Enclosing the natural occupation numbers of pyrazinamide

Pyrazinamide, C₅H₅N₃O, has the SMILES NC(=O)c1cnccn1, whose order numbers its heavy atoms. It is held planar, with these (y, z) in Å: N1 (−0.89, 2.41), C2 (0.32, 1.79), O3 (1.40, 2.37), C4 (0.24, 0.28), C5 (1.41, −0.47), N6 (1.39, −1.81), C7 (0.19, −2.38), C8 (−0.99, −1.63), N9 (−0.97, −0.29), H on N1 (−1.74, 1.86), H on N1 (−0.92, 3.42). The other hydrogens lie on the outer bisectors, with C–H = 1.09 Å. Ĥ is the Coulomb Hamiltonian of 8 of its 10 valence π electrons (56 electrons in all are frozen) in 8 orbitals: π₂² π₃² π₄² π₅² of Hartree–Fock (RHF) in 6-31G, and the 4 virtual π combinations closest to the STO-3G space. Its rounded integrals define a finite-basis problem, not the continuum one. Energies are in mEh, with totals counted from E(RHF) = −430.272 Eh. The Fock levels are π₂ −567, π₃ −455, π₄ −413 (63% on N1), π₅ −383 (25% on C8), π₆ 125 (26% on N9), π₇ 160 (37% on C5), π₈ 282 (40% on C2) and π₉ 411 (22% on C4). Percentages are uncertified weights of orbitals on atoms and, below, of vectors in excitations i → a of the RHF determinant (only the largest are listed).

ψ is the lowest of 1764 ¹A′ states (in Cs), and n₁ ≥ … ≥ n₈ are the eigenvalues of its spin-summed one-electron density matrix. Given sharp floors L under its energy and β under the next level, bound them from the energies E and occupations of trial states φ: configuration interaction truncated by excitation rank. Bounds are rounded outwards. Widths are taken from the printed bounds; other table entries, intermediate steps and diagnostics use unrounded values.

As an exception, sums of occupations come from their rounded bounds. The margin (±) from Weyl's inequality is rounded up.

The second ¹A′ level (48% π₅ → π₆), rounded down, is β = 179. A verified Cholesky factorization of Ĥ − β plus a rank-one term proves that only ψ lies below it (this step needs the whole matrix, and is not timed below). A converged Temple bound gives L ≈ −74.189. By Eckart, the angle between φ and ψ has sin²θ ≤ (E − L)/(β − L). Half of any orbital's occupation is a probability, sin²α, and no measurement separates two states by more than their angle, so α moves by at most θ. By min–max this holds for each n_k.

CISD lies 4.8499 above L, so θ ≤ arcsin √(4.8499/253.189) ≈ 0.1389. Its n₅ = 0.0636 has α = 0.1793, so ψ's lies between 2 sin²(0.1793 − θ) and 2 sin²(0.1793 + θ), in [0.003, 0.196]. Its n₄ = 1.9387 has α = 1.3949, so ψ's lies between 2 sin²(1.3949 − θ) and 2 sin²(1.3949 + θ), in [1.808, 1.998]. Weyl's inequality with the trace distance gives only n₅ = 0.0636 ± 0.277, which does not even prove it positive. The last column divides by the uncertified true n₅ = 0.0760.
φ | dimension | ms to find φ | E − L | θ ≤ | true θ (uncertified) | n₄ of φ | of ψ | n₅ of φ | of ψ | width/n₅
RHF | 1 | <0.1 | 74.2 | 0.572 | 0.31 | 2 | [1.413, 2] | 0 | [0, 0.587] | 7.7
CISD | 153 | 1 | 4.85 | 0.139 | 0.062 | 1.9387 | [1.808, 1.998] | 0.0636 | [0.003, 0.196] | 2.5
CISDT | 569 | 14 | 3.72 | 0.122 | 0.053 | 1.9355 | [1.823, 1.994] | 0.0662 | [0.007, 0.180] | 2.3
CISDTQ | 1195 | 130 | 0.0916 | 0.0191 | 0.0064 | 1.9264 | [1.911, 1.941] | 0.0757 | [0.061, 0.091] | 0.39
CISDTQ5 | 1611 | 330 | 0.0493 | 0.0140 | 0.0045 | 1.9263 | [1.915, 1.937] | 0.0758 | [0.065, 0.087] | 0.29
CISDTQ56 | 1747 | 390 | 0.000151 | 0.000772 | 0.00021 | 1.9261 | [1.9254, 1.9267] | 0.0760 | [0.0754, 0.0767] | 0.017

With CISDTQ56's θ ≤ 0.000772:
occupation | φ's natural orbital | in φ | α | in ψ
n₁ | 60% π₂ | 1.98965 | 1.49881 | [1.98943, 1.98988]
n₂ | 60% π₄ | 1.96212 | 1.43274 | [1.96170, 1.96255]
n₃ | 92% π₅ | 1.93170 | 1.38493 | [1.9311, 1.9323]
n₄ | 93% π₃ | 1.92607 | 1.37732 | [1.9254, 1.9267]
n₅ | 81% π₆ | 0.07601 | 0.19621 | [0.0754, 0.0767]
n₆ | 82% π₇ | 0.06542 | 0.18186 | [0.0648, 0.0660]
n₇ | 95% π₈ | 0.03542 | 0.13348 | [0.03501, 0.03584]
n₈ | 98% π₉ | 0.01360 | 0.08256 | [0.01334, 0.01386]

The weak occupations, from n₅ on, add up to [0.1885, 0.1924], while 8 less the others gives [0.1885, 0.1924]. Between 0.02 and 1.98, a common rule for choosing active orbitals, lie n₂ to n₇, and provably no others. Lowering L by 0.1 would widen n₅ to [0.061, 0.092], by 1 to [0.035, 0.132] and by 10 to [0, 0.293].